Envelope bounds from Coulomb and oscillator tangents

(a) A particle in three dimensions has H = −∇² + V with V = 2 ln(r + 1) − 8/√r (ħ²/2m = 1). E(n, ℓ) is the level with n radial nodes and angular momentum ℓ. Enclose E(0, 2), E(1, 2) and E(2, 1).
(b) As in (a), with V = 2 ln(r + 4) − 8/√r.

Bounds are rounded outwards (lower ones down, upper ones up). Percentage gaps come from the rounded numbers as printed.

(a) Here V′ = 4/r^(3/2) + 2/(r + 1), and
  (r²V′)′ = 2r(r + 2)/(r + 1)² + 2/√r ≥ 0
  (V′/r)′ = −2(2r + 1)/(r²(r + 1)²) − 10/r^(7/2) ≤ 0
So V is convex in −1/r and concave in r². It lies above each tangent A − Z/r, with levels A − Z²/(2n + 2ℓ + 2)², and below each tangent B + ω²r², with levels B + ω(4n + 2ℓ + 3).

E(0, 2). The best Coulomb contact solves r³V′ = 18, near r = 2.09. At r = 49/25, Z = r²V′ = 7581/925 and A = V + rV′ = 2 ln(74/25) − 397/259, so E ≥ 2 ln(74/25) − 397/259 − (2527/1850)² > −1.23. For the oscillator r³V′ = 49/2 near 2.49. At r = 9/4, ω² = V′/(2r) = 1264/3159 and B = V − rV′/2 = 2 ln(13/4) − 287/39, so E ≤ 2 ln(13/4) − 287/39 + 7√(1264/3159) < −0.57.

E(1, 2). The best Coulomb contact solves r³V′ = 32, near r = 2.89. At r = 25/9, Z = r²V′ = 1645/153 and A = V + rV′ = 2 ln(34/9) − 79/85, so E ≥ 2 ln(34/9) − 79/85 − (1645/1224)² > −0.08. For the oscillator r³V′ = 121/2 near 4.11. At r = 4, ω² = V′/(2r) = 9/80 and B = V − rV′/2 = 2 ln 5 − 29/5, so E ≤ 2 ln 5 − 29/5 + 11√(9/80) < 1.11.

E(2, 1). The best Coulomb contact solves r³V′ = 32, near r = 2.89. At r = 25/9, Z = r²V′ = 1645/153 and A = V + rV′ = 2 ln(34/9) − 79/85, so E ≥ 2 ln(34/9) − 79/85 − (1645/1224)² > −0.08. For the oscillator r³V′ = 169/2 near 4.94. At r = 49/9, ω² = V′/(2r) = 55971/974806 and B = V − rV′/2 = 2 ln(58/9) − 2083/406, so E ≤ 2 ln(58/9) − 2083/406 + 13√(55971/974806) < 1.72.

The bounds, and their gap as a share of the state's kinetic energy, are
level | lower | upper | numerical (uncertified) | kinetic energy (uncertified) | gap
E(0, 2) | −1.23 | −0.57 | −0.993 | 2.04 | 32%
E(1, 2) | −0.08 | 1.11 | 0.412 | 1.88 | 63%
E(2, 1) | −0.08 | 1.72 | 0.734 | 1.86 | 97%

(b) Here V′ = 4/r^(3/2) + 2/(r + 4), and
  (r²V′)′ = 2r(r + 8)/(r + 4)² + 2/√r ≥ 0
  (V′/r)′ = −4(r + 2)/(r²(r + 4)²) − 10/r^(7/2) ≤ 0
So V is convex in −1/r and concave in r².

E(0, 2). The best Coulomb contact solves r³V′ = 18, near r = 2.31. At r = 9/4, Z = r²V′ = 381/50 and A = V + rV′ = 2 ln(25/4) − 146/75, so E ≥ 2 ln(25/4) − 146/75 − (127/100)² > 0.10. For the oscillator r³V′ = 49/2 near 2.76. At r = 25/9, ω² = V′/(2r) = 39771/190625 and B = V − rV′/2 = 2 ln(61/9) − 391/61, so E ≤ 2 ln(61/9) − 391/61 + 7√(39771/190625) < 0.62.

E(1, 2). The best Coulomb contact solves r³V′ = 32, near r = 3.20. At r = 49/16, Z = r²V′ = 8729/904 and A = V + rV′ = 2 ln(113/16) − 1122/791, so E ≥ 2 ln(113/16) − 1122/791 − (8729/7232)² > 1.03. For the oscillator r³V′ = 121/2 near 4.54. At r = 4, ω² = V′/(2r) = 3/32 and B = V − rV′/2 = 2 ln 8 − 11/2, so E ≤ 2 ln 8 − 11/2 + 11√(3/32) < 2.03.

E(2, 1). The best Coulomb contact solves r³V′ = 32, near r = 3.20. At r = 49/16, Z = r²V′ = 8729/904 and A = V + rV′ = 2 ln(113/16) − 1122/791, so E ≥ 2 ln(113/16) − 1122/791 − (8729/7232)² > 1.03. For the oscillator r³V′ = 169/2 near 5.43. At r = 25/4, ω² = V′/(2r) = 4624/128125 and B = V − rV′/2 = 2 ln(41/4) − 189/41, so E ≤ 2 ln(41/4) − 189/41 + 13√(4624/128125) < 2.52.

The bounds, and their gap as a share of the state's kinetic energy, are
level | lower | upper | numerical (uncertified) | kinetic energy (uncertified) | gap
E(0, 2) | 0.10 | 0.62 | 0.285 | 1.68 | 31%
E(1, 2) | 1.03 | 2.03 | 1.434 | 1.56 | 64%
E(2, 1) | 1.03 | 2.52 | 1.695 | 1.55 | 96%